Bounds on the lowest ²Σ⁺, ⁴Σ⁺ and ²Π levels of BH³⁺ at R = 3 bohr

Three electrons move in the continuum around fixed nuclei: B and H are a distance R apart, where R = 3. In atomic units Ĥ = h₁ + h₂ + h₃ + 1/r₁₂ + 1/r₁₃ + 1/r₂₃, with h = −∇²/2 − 5/r_B − 1/r_H. Energies omit the nuclear repulsion, 5/3 ≈ 1.667. The point group is C∞v, of whose rotations about the z axis only multiples of 45° are used to sort the states. In each of the sectors ²Σ⁺ (totally symmetric), ⁴Σ⁺ and ²Π (transforming like x), the levels are E₀ ≤ E₁ ≤ …, with each multiplet counted once. Enclose E₀.

Bounds are rounded outwards (lower ones and ρ down, upper ones up). Percentage gaps come from the printed numbers.

The simplest bound unites the centres. With the hydrogen-like g_A = −∇²/2 − 6/r_A, h = (5/6)g_B + (1/6)g_H, so dropping the repulsion and filling each g's shells gives at least −40.5 for doublets (1s² 2s) and −27 for quartets (1s 2s 2p). The states of h below −0.9 are counted by the eigenvalues above 1 of its Birman–Schwinger kernel. Expanding that in 1300 Sturmians, with a bound on the rest, shows that eigenvalue number 31 is at most 0.968, so there are only 30: 10×σ + 6×π + 3×δ + φ. Gaussian orbitals |i⟩ approximate those, and 5×σ + 3×π + δ more allow for correlation. Bounds on their residuals prove h ≥ Σ eᵢ|i⟩⟨i| − 0.9(1 − P), where P projects on all 43. These are the main ones used below, with their radius about the centre of charge, their mean inverse distance from each kind of centre (which shows where they sit) and their e:

orbital | √⟨r²⟩ | ⟨1/r_B⟩ | ⟨1/r_H⟩ | e
1σ | 0.608 | 5.00 | 0.33 | −12.836
2σ | 1.04 | 1.23 | 0.42 | −3.541
1π | 1.19 | 1.25 | 0.33 | −3.451
3σ | 1.51 | 1.26 | 0.28 | −3.401
4σ | 2.4 | 0.49 | 1.04 | −2.175
2π | 2.2 | 0.56 | 0.42 | −1.785
5σ | 2.5 | 0.56 | 0.31 | −1.690
1δ | 2.2 | 0.57 | 0.30 | −1.683
3π | 2.7 | 0.57 | 0.25 | −1.632
4π | 3.3 | 0.37 | 0.44 | −1.171
1φ | 3.5 | 0.33 | 0.25 | −1.020

Without repulsion a configuration has its bare energy, the sum of its e. Bazley's projection restores part of the repulsion: by Cauchy–Schwarz, 1/r₁₂ is at least the operator that is (Q r₁₂ Q)⁻¹ on a set Q of orbital pairs and 0 elsewhere. One use of it is to split Ĥ into pairs, as half the sum of hᵢ + hⱼ + 2/rᵢⱼ. Each term is then above −14.688 (³Σ⁺) as a triplet and −20.302 (¹Σ⁺) as a singlet. That gives (3/4)(−14.688 − 20.302) ≥ −26.243 for doublets, which have on average 3/2 pairs of each kind, and (3/2)(−14.688) ≥ −22.032 for quartets, whose three pairs are all triplets. With the three projected repulsions kept together, a state with an electron outside P is only known to lie above the other two electrons' bound plus that electron's −0.9. That is a ceiling on the bounds, at −22.884 − 0.9 = −23.784 for doublets and −15.456 − 0.9 = −16.356 for quartets. With all pairs in Q, the sectors with the lowest bounds are:

sector | lowest configuration | bare | configurations | E₀ ≥
²Σ⁺ | (1σ)² 2σ | −12.836 − 12.836 − 3.541 = −29.213 | 2990 | −24.704
²Π | (1σ)² 1π | −12.836 − 12.836 − 3.451 = −29.123 | 4382 | −24.387
²Δ | (1σ)² 1δ | −12.836 − 12.836 − 1.683 = −27.355 | 3284 | ceiling
²Φ | (1σ)² 1φ | −12.836 − 12.836 − 1.020 = −26.692 | 2238 | ceiling
⁴Σ⁺ | 1σ 2σ 3σ | −12.836 − 3.541 − 3.401 = −19.778 | 1265 | −17.347
⁴Π | 1σ 2σ 1π | −12.836 − 3.541 − 3.451 = −19.828 | 2070 | −17.313
⁴Σ⁻ | 1σ (1π)² | −12.836 − 3.451 − 3.451 = −19.738 | 1020 | −17.001
⁴Δ | 1σ 1π 2π | −12.836 − 3.451 − 1.785 = −18.072 | 1523 | ceiling
⁴Φ | 1σ 1π 1δ | −12.836 − 3.451 − 1.683 = −17.970 | 1030 | ceiling

The next bare energies in ²Σ⁺ are (1σ)² 3σ at −29.073, (1σ)² 4σ at −27.847 and (1σ)² 5σ at −27.362. The next bare energies in ⁴Σ⁺ are 1σ 2σ 4σ at −18.552, 1σ 3σ 4σ at −18.412 and 1σ 1π 2π at −18.072. The next bare energies in ²Π are (1σ)² 2π at −27.457, (1σ)² 3π at −27.304 and (1σ)² 4π at −26.843. With Q limited to pairs of the lowest orbitals (51 s in all), the ceiling and the first two levels' bounds are:

orbitals | ²Σ⁺ ceiling | E₀ ≥ | E₁ ≥ | ⁴Σ⁺ ceiling | E₀ ≥ | E₁ ≥ | ²Π ceiling | E₀ ≥ | E₁ ≥
2 | −24.257 | −26.759 | −25.533 | −17.188 | −18.930 | −18.414 | −24.257 | −26.809 | −25.143
4 | −24.252 | −26.754 | −25.528 | −17.138 | −18.930 | −18.414 | −24.252 | −25.138 | −24.985
5 | −24.218 | −25.494 | −25.194 | −16.445 | −17.721 | −17.525 | −24.218 | −25.104 | −24.951
8 | −24.214 | −25.207 | −25.005 | −16.434 | −17.499 | −17.225 | −24.214 | −24.947 | −24.882
13 | −24.206 | −25.193 | −24.921 | −16.424 | −17.487 | −17.122 | −24.206 | −24.874 | −24.478
18 | −24.195 | −25.177 | −24.906 | −16.414 | −17.463 | −16.875 | −24.195 | −24.861 | −24.331
30 | −24.189 | −25.168 | −24.896 | −16.412 | −17.454 | −16.871 | −24.189 | −24.851 | ceiling
35 | −24.105 | −25.058 | −24.787 | −16.380 | −17.398 | −16.826 | −24.105 | −24.746 | ceiling
43 | −23.784 | −24.704 | −24.434 | −16.356 | −17.347 | −16.795 | −23.784 | −24.387 | ceiling

For a normalized ψ of K symmetrized correlated Gaussians, λ = ⟨Ĥ⟩ is an upper bound and r = (Ĥ − λ)ψ is the residual. If λ < ρ ≤ E₁, then (Ĥ − E₀)(Ĥ − ρ) ≥ 0, which gives Temple's E₀ ≥ λ − ‖r‖²/(ρ − λ). Even with half its kinetic energy, h is certified to stay above −27. So with T the electrons' kinetic energy and any s > 0, Ĥ + c ≥ (T + s)/2 for c = 81 + s/2. Dividing the product by Ĥ + c discounts the residual's short wavelengths, and gives the weighted bound E₀ ≥ λ − μ(ρ + c)/(ρ − λ) for a certified μ ≥ 2⟨r|(T + s)⁻¹|r⟩. Both norms are rounded up far enough to cover the rounding of λ.

²Σ⁺ has ρ = −24.434, s = 20 and c = 91:

K | λ | ‖r‖² | μ | Temple's bound | weighted bound | seconds
4 | −24.318 | 210 | 0.303 | no bound | no bound | 0.3
8 | −24.435 | 107 | 0.0915 | −107024.5 | −6115.224 | 0.6
16 | −24.479 | 69.9 | 0.0380 | −1577.9 | −80.691 | 1.1
32 | −24.497 | 52.4 | 0.0148 | −856.3 | −40.135 | 2.5
64 | −24.504 | 25.6 | 0.00281 | −390.3 | −27.177 | 10
128 | −24.505 | 13.2 | 0.000543 | −210.5 | −25.015 | 34
256 | −24.5054 | 8.76 | 0.000103 | −147.2 | −24.6015 | 120

In the last row ρ − λ = 0.0714, so the weighted bound subtracts 0.000103·66.566/0.0714 ≤ 0.0961.

⁴Σ⁺ has ρ = −16.795, s = 20 and c = 91:

K | λ | ‖r‖² | μ | Temple's bound | weighted bound | seconds
4 | −17.044 | 134 | 0.246 | −555.2 | −90.355 | 0.3
8 | −17.233 | 90.4 | 0.116 | −223.7 | −36.886 | 0.7
16 | −17.297 | 57.1 | 0.0414 | −131.1 | −23.417 | 1.9
32 | −17.319 | 30.6 | 0.0133 | −75.8 | −19.203 | 4.4
64 | −17.326 | 21.4 | 0.00407 | −57.7 | −17.895 | 11
128 | −17.328 | 9.07 | 0.000839 | −34.4 | −17.445 | 33
256 | −17.3289 | 7.86 | 0.000203 | −32.1 | −17.3572 | 130

In the last row ρ − λ = 0.5339, so the weighted bound subtracts 0.000203·74.205/0.5339 ≤ 0.0283.

²Π has ρ = −23.784, s = 20 and c = 91 (its Gaussians also reach ²Φ, which Bazley's bound puts above −23.784):

K | λ | ‖r‖² | μ | Temple's bound | weighted bound | seconds
4 | −23.921 | 206 | 0.432 | −1527.6 | −235.873 | 0.5
8 | −24.122 | 110 | 0.108 | −349.6 | −45.600 | 1.0
16 | −24.172 | 68.2 | 0.0298 | −200.0 | −29.335 | 2.6
32 | −24.185 | 37.9 | 0.00659 | −118.7 | −25.290 | 6.8
64 | −24.188 | 23.6 | 0.00174 | −82.7 | −24.478 | 19
128 | −24.1889 | 9.79 | 0.000423 | −48.4 | −24.2592 | 58
256 | −24.1890 | 8.57 | 0.000181 | −45.4 | −24.2191 | 200

In the last row ρ − λ = 0.4050, so the weighted bound subtracts 0.000181·67.216/0.4050 ≤ 0.0301.

Here are the lower bounds together. In brackets is each one's gap to the best upper bound, relative to the ionization energy (the ion's ground energy, from a separate trial function, less this level's upper bound: −22.698 + 24.505 = 1.807 for ²Σ⁺, −22.698 + 24.189 = 1.491 for ²Π) and the mean electron repulsion (2.149 for ⁴Σ⁺).

method | ²Σ⁺ | ⁴Σ⁺ | ²Π
united centres | −40.5 (885%) | −27 (450%) | −40.5 (1094%)
bare | −29.213 (261%) | −19.778 (114%) | −29.123 (331%)
pairs | −26.243 (96%) | −22.032 (219%) | −26.243 (138%)
Bazley, 43 orbitals | −24.704 (11%) | −17.347 (0.84%) | −24.387 (13%)
Temple | −147.2 (6790%) | −32.1 (687%) | −45.4 (1423%)
weighted | −24.6015 (5.3%) | −17.3572 (1.3%) | −24.2191 (2.0%)
E₀ ∈ | [−24.6015, −24.5054] | [−17.347, −17.3289] | [−24.2191, −24.1890]

⁴Σ⁺ − ²Σ⁺ is in [7.1584, 7.2726], and the first row whose bound on ⁴Σ⁺ proves that order is "bare". ²Π − ²Σ⁺ is in [0.2863, 0.4125], and the first row whose bound on ²Π proves that order is "Bazley, 43 orbitals". The lowest doublet is ²Σ⁺, as the same methods give ²Π ≥ −24.2191 and at least −23.784 in every other sector. The lowest quartet is ⁴Σ⁺, as the same methods give ⁴Π ≥ −17.313, ⁴Σ⁻ ≥ −17.001 and at least −16.356 in every other sector. The last trial functions have these means, which are not bounds (Σ runs over the electrons or their pairs, and equivalent centres are averaged):

state | kinetic energy | r₁₂ | Σ1/rᵢⱼ | Σ1/r_B | Σ1/r_H
²Σ⁺ | 23.188 | 1.40 | 4.161 | 10.126 | 1.226
⁴Σ⁺ | 16.110 | 1.79 | 2.149 | 6.894 | 1.120
²Π | 23.234 | 1.23 | 4.364 | 10.159 | 0.992